The order of the low levels of BeH₄⁶⁺ (square pyramid, R = 1.5 bohr)

Two electrons move in the continuum around fixed nuclei: Be is the apex of a square pyramid with every edge R, and H(1), H(2), H(3) and H(4) go round its base, where R = 1.5. In atomic units Ĥ = h₁ + h₂ + 1/r₁₂, with h = −∇²/2 − 4/r_Be − 1/r_H(1) − 1/r_H(2) − 1/r_H(3) − 1/r_H(4). Energies omit the nuclear repulsion, 4·1/1.5 + 4·4/1.5 + 2·1/2.121 ≈ 14.276. The point group is C4v, with Be at (0, 0, 0.53) and H(1) at (1.06, 0, −0.53) and the others placed by symmetry. Levels are numbered 1¹A₁, 2¹A₁, … in each sector. How much of their order can be proved?

Bounds are rounded outwards (lower ones down, upper ones up). Gaps come from the printed numbers.

The states of h below −1.48 are counted by the eigenvalues above 1 of its Birman–Schwinger kernel. Expanding that in 1925 Sturmians, with a bound on the rest, shows that eigenvalue number 30 is at most 0.965, so there are only 29: 9×a₁ + 7×e + 3×b₁ + 3×b₂. Gaussian orbitals |i⟩ approximate those, and 4×a₁ + b₁ + 2×e + b₂ more allow for correlation. Bounds on their residuals prove h ≥ Σ eᵢ|i⟩⟨i| − 1.48(1 − P), where P projects on all 39. These are the main ones used below, with their radius about the centre of charge, their mean inverse distance from each kind of centre (which shows where they sit) and their e:

orbital | √⟨r²⟩ | ⟨1/r_Be⟩ | ⟨1/r_H(1)⟩ | e
1a₁ | 0.669 | 3.98 | 0.67 | −10.682
2a₁ | 1.08 | 1.06 | 0.91 | −5.463
1e | 1.22 | 0.99 | 0.79 | −4.786
3a₁ | 1.57 | 1.11 | 0.53 | −3.965
2e | 1.6 | 0.83 | 0.70 | −3.325
1b₁ | 1.6 | 0.64 | 0.80 | −3.305
4a₁ | 1.7 | 0.79 | 0.67 | −3.229
1b₂ | 1.8 | 0.63 | 0.61 | −2.950
5a₁ | 2.0 | 0.68 | 0.57 | −2.814
3e | 2.4 | 0.57 | 0.47 | −2.511

Without repulsion a configuration has its bare energy, the sum of its e. A state with an electron outside P is only known to lie above −10.682 − 1.48 = −12.162, a ceiling on every bound from these orbitals. Bazley's projection restores part of the repulsion: by Cauchy–Schwarz, 1/r₁₂ is at least the operator that is (Q r₁₂ Q)⁻¹ on a set Q of configurations and 0 elsewhere, so that replacement lowers every level. Here Q holds all 1521 products, and the true Ĥ in the same space gives upper bounds (36 s). Each gap is relative to the level's distance below the one-electron ion at −10.681.

level | leading configuration (uncertified) | its bare energy | lower | upper | gap
1¹A₁ | (1a₁)² 98% | −10.682 − 10.682 = −21.364 | −19.240 | −19.018 | 2.7%
1³A₁ | 1a₁ 2a₁ 98% | −10.682 − 5.463 = −16.145 | −15.323 | −15.309 | 0.30%
2¹A₁ | 1a₁ 2a₁ 96% | −10.682 − 5.463 = −16.145 | −15.207 | −15.156 | 1.1%
1³E | 1a₁ 1e 97% | −10.682 − 4.786 = −15.468 | −14.624 | −14.608 | 0.41%
1¹E | 1a₁ 1e 95% | −10.682 − 4.786 = −15.468 | −14.564 | −14.534 | 0.78%
2³A₁ | 1a₁ 3a₁ 96% | −10.682 − 3.965 = −14.647 | −13.811 | −13.791 | 0.64%
3¹A₁ | 1a₁ 3a₁ 92% | −10.682 − 3.965 = −14.647 | −13.721 | −13.665 | 1.9%
1³B₁ | 1a₁ 1b₁ 98% | −10.682 − 3.305 = −13.987 | −13.380 | −13.358 | 0.82%
1¹B₁ | 1a₁ 1b₁ 98% | −10.682 − 3.305 = −13.987 | −13.378 | −13.354 | 0.90%
2³E | 1a₁ 2e 95% | −10.682 − 3.325 = −14.007 | −13.291 | −13.262 | 1.1%
3³A₁ | 1a₁ 4a₁ 94% | −10.682 − 3.229 = −13.911 | −13.271 | −13.249 | 0.86%
2¹E | 1a₁ 2e 91% | −10.682 − 3.325 = −14.007 | −13.247 | −13.198 | 1.9%
4¹A₁ | 1a₁ 4a₁ 90% | −10.682 − 3.229 = −13.911 | −13.218 | −13.172 | 1.8%
1³B₂ | 1a₁ 1b₂ 97% | −10.682 − 2.950 = −13.632 | −13.042 | −13.030 | 0.51%
1¹B₂ | 1a₁ 1b₂ 97% | −10.682 − 2.950 = −13.632 | −13.040 | −13.027 | 0.55%
4³A₁ | 1a₁ 5a₁ 96% | −10.682 − 2.814 = −13.496 | −12.925 | −12.911 | 0.63%
5¹A₁ | 1a₁ 5a₁ 92% | −10.682 − 2.814 = −13.496 | −12.896 | −12.863 | 1.5%
3³E | 1a₁ 3e 95% | −10.682 − 2.511 = −13.193 | −12.688 | −12.671 | 0.85%
3¹E | 1a₁ 3e 91% | −10.682 − 2.511 = −13.193 | −12.671 | −12.646 | 1.3%

The same calculation puts every other level at −12.391 or above, so exactly 7·1 + 3·2 + 6·3 + 3·6 = 49 states lie lower, counting each level's spin and spatial degeneracy. The proved order is 1¹A₁ < 1³A₁ < 2¹A₁ < 1³E < 1¹E < 2³A₁ < 3¹A₁ < {1³B₁, 1¹B₁} < {2³E, 3³A₁} < {2¹E, 4¹A₁} < {1³B₂, 1¹B₂} < 4³A₁ < 5¹A₁ < {3³E, 3¹E}, with overlapping enclosures in braces. Repulsion puts 3³A₁ below 2¹E, although 1a₁ 4a₁ starts 0.096 above 1a₁ 2e.

Separate Temple–Lehmann bounds with correlated Gaussians narrow 1¹A₁ to [−19.0319346, −19.0319135], 1³A₁ to [−15.311167, −15.310872], 2¹A₁ to [−15.1637, −15.1622] and 1³E to [−14.610874, −14.610089].

Where one configuration makes up at least half of both a triplet and a singlet of the same symmetry, the best of these enclosures test Hund's rule. The means are those of the pure configuration in each spin:

configuration | levels | ⟨r₁₂⟩ | ⟨1/r₁₂⟩ | singlet − triplet | lower level
1a₁ 2a₁ | 1³A₁, 2¹A₁ | 1.34, 1.28 | 0.867, 1.05 | [0.147172, 0.148967] | triplet
1a₁ 1e | 1³E, 1¹E | 1.30, 1.24 | 0.906, 1.03 | [0.046089, 0.076874] | triplet
1a₁ 3a₁ | 2³A₁, 3¹A₁ | 1.33, 1.28 | 0.898, 1.08 | [0.070, 0.146] | triplet
1a₁ 1b₁ | 1³B₁, 1¹B₁ | 1.74, 1.74 | 0.644, 0.650 | [−0.020, 0.026] | undecided
1a₁ 2e | 2³E, 2¹E | 1.62, 1.59 | 0.762, 0.845 | [0.015, 0.093] | triplet
1a₁ 4a₁ | 3³A₁, 4¹A₁ | 1.85, 1.82 | 0.689, 0.789 | [0.031, 0.099] | triplet
1a₁ 1b₂ | 1³B₂, 1¹B₂ | 1.82, 1.82 | 0.627, 0.635 | [−0.010, 0.015] | undecided
1a₁ 5a₁ | 4³A₁, 5¹A₁ | 1.99, 1.99 | 0.607, 0.659 | [0.015, 0.062] | triplet
1a₁ 3e | 3³E, 3¹E | 2.25, 2.24 | 0.548, 0.583 | [0.000, 0.042] | undecided